Pairing of 22 active spin-½ fermions in momentum shells of a periodic square: quasi-spin bounds

Above five frozen levels, the model keeps five levels at ε = 0, 1, 2, 5, 8 (in model units), with room for Ω = 4, 4, 8, 8, 4 time-reversed pairs. All 22 spin-½ fermions are paired (seniority 0). With p_j pairs in level j, and S₊ = Σ S_j₊ creating a pair in any state,
H = 2 p₂ + 4 p₃ + 10 p₄ + 16 p₅ − G S₊S₋, G = 0.3.
Bound the lowest energy E in this sector.

Bounds are rounded outwards (lower ones down, upper ones up), and the terms that go into them to the safe side. Gaps come from the printed numbers, unless stated otherwise.

The levels are quasi-spins 2, 2, 4, 4, 2, with S_j₊S_j₋ = p_j(Ω_j − p_j + 1). The Fermi sea p = (4, 4, 3, 0, 0) gives E ≤ 20 − 0.3·(4·1 + 4·1 + 3·6) = 12.2. The total quasi-spin is ≤ 14, so its Casimir gives S₊S₋ ≤ 11·18 = 198 and E ≥ 20 − 0.3·198 = −39.4. The state φ that attains 198 fills each level to 11/28, and has energy (11/28)·184 − 59.4 ≤ 12.89.

Schur complement. The state φ draws 11 of 28 places without replacement, so its energy variance is (11·17/27)·[1968/28 − (184/28)²] ≤ 187.707. Orthogonal to φ the quasi-spin is ≤ 13, so S₊S₋ ≤ 10·17 and H ≥ 20 − 0.3·170 = −31. With φ's energy rounded down, the lower root of (12.885 − E)(−31 − E) = 187.707 gives E ≥ −34.93.

Pair vibrations (RPA). Close the lowest three levels, with 16 pairs and energy 40. Let b = S_j₋/√Ω_j above and S_j₊/√Ω_j below. Then b†b is at most the number of excitations and [b, b†] ≤ 1, so Bogoliubov's sum of squares for true bosons, if stable, still bounds H from below. Give the bosons the coupling 0.12, and bound the other 0.18 of G by the Casimir. The modes solve
4/z + 4/(z − 2) + 8/(z − 4) + 8/(10 − z) + 4/(16 − z) = 1/0.12.
At z = 5.867 the left side is at most 0.682 + 1.035 + 4.285 + 1.936 + 0.395 < 1/0.12, so this chemical potential is stable, and the roots below that are ≤ 0.338, 2.39 and 5.867. Their shifts from the closed levels give the zero-point energy, and the five missing pairs count at the chemical potential, so E ≥ 40 − 5·5.867 − (0.338 − 0) − (2.39 − 2) − (5.867 − 4) − 0.18·198 ≥ −27.57.

Two-level pieces. Write H as a sum of four pieces, each with one step of the spectrum and a share of G, so that E is at least the sum of their minima. With q pairs above level k, a piece is tridiagonal in q, for two quasi-spins that Perron–Frobenius makes maximal.
k | piece | quasi-spins | q | lowest ≥
1 | 2 q − 0.033 S₊S₋ | 2, 12 | 7 to 11 | 9.358
2 | 2 q − 0.069 S₊S₋ | 4, 10 | 3 to 11 | −1.020
3 | 6 q − 0.195 S₊S₋ | 8, 6 | 0 to 11 | −20.721
4 | 6 q − 0.003 S₊S₋ | 12, 2 | 0 to 4 | −0.463
Piece 1 has diagonal (9.71, 11.314, 13.05, 14.918, 16.918) and off-diagonal −0.033·(√544, √864, 30, √616). Shifted by −9.358, its pivots are 0.352, 0.273, 0.245, 1.57, 7.1 > 0.
Piece 4 has diagonal (−0.462, 5.538, 11.55, 17.574, 23.61) and off-diagonal −0.003·(√616, 30, √864, √544). Shifted by 0.463, its pivots are 0.00100, 0.457, 12.0, 18.0, 24 > 0.
Summing all four, E ≥ −12.85.

Barta. No off-diagonal element of H is positive, so E is at least the least local energy Hψ/ψ of any ψ > 0. With the amplitude Π x_j^p_j on each placement of the 11 pairs, Hψ/ψ = Σ 2ε_j p_j − G[11 + (Σ p_j/x_j)(Σ (Ω_j − p_j) x_j)]. For x = 1, 0.764, 0.553, 0.315, 0.229, the five lowest of the 720 fillings p and the highest are
(0, 0, 3, 8, 0): 92 − 0.3·(11 + 30.822·10.737) ≥ −10.59
(4, 4, 3, 0, 0): 20 − 0.3·(11 + 14.661·6.201) ≥ −10.58
(3, 0, 8, 0, 0): 32 − 0.3·(11 + 17.467·7.492) ≥ −10.56
(0, 3, 8, 0, 0): 38 − 0.3·(11 + 18.394·8.2) ≥ −10.55
(0, 0, 0, 8, 3): 128 − 0.3·(11 + 38.4973·11.709) ≥ −10.53
(4, 2, 0, 1, 4): 78 − 0.3·(11 + 27.26·8.157) ≥ 7.99
So E ≥ −10.59.

The projected BCS state (S₁₊ + 0.77 S₂₊ + 0.58 S₃₊ + 0.27 S₄₊ + 0.16 S₅₊)¹¹|0⟩/11! has a squared norm of about 26.1, the t¹¹ coefficient of (1 + t)⁴ (1 + 0.5929 t)⁴ (1 + 0.3364 t)⁸ (1 + 0.0729 t)⁸ (1 + 0.0256 t)⁴. It has ⟨p⟩ ≈ 3.00, 2.54, 3.91, 1.30, 0.251 and, from unrounded values, Σ 2ε_j⟨p_j⟩ ≤ 37.7532 and ⟨S₊S₋⟩ ≥ 146.7056, so E ≤ 37.7532 − 0.3·146.7056 ≤ −6.258. Barta's least and greatest local energies Hψ/ψ for a converged ψ > 0 (720 components, 30 ms) give −6.285 ≤ E ≤ −6.284, with ⟨p⟩ ≈ 3.00, 2.54, 3.90, 1.30, 0.261. That upper bound is a gain of 18.484 on the sea, of which this projected state misses 0.14%.

The column G = 0.3 gives the gap from each lower bound above to −6.284, as a share of that gain. The other two use their own gains, and retuned, unrounded bounds.
method | G = 0.075 | G = 0.3 | G = 1.2 | time
Casimir | 1536% | 179% | 29% | <1 ms
Schur | 1714% | 155% | 13% | <1 ms
bosons | 342% | 115% | 22% | 0.1 s
two-level pieces | 345% | 36% | 2.1% | 90 ms
Barta | 169% | 23% | 1.4% | 40 ms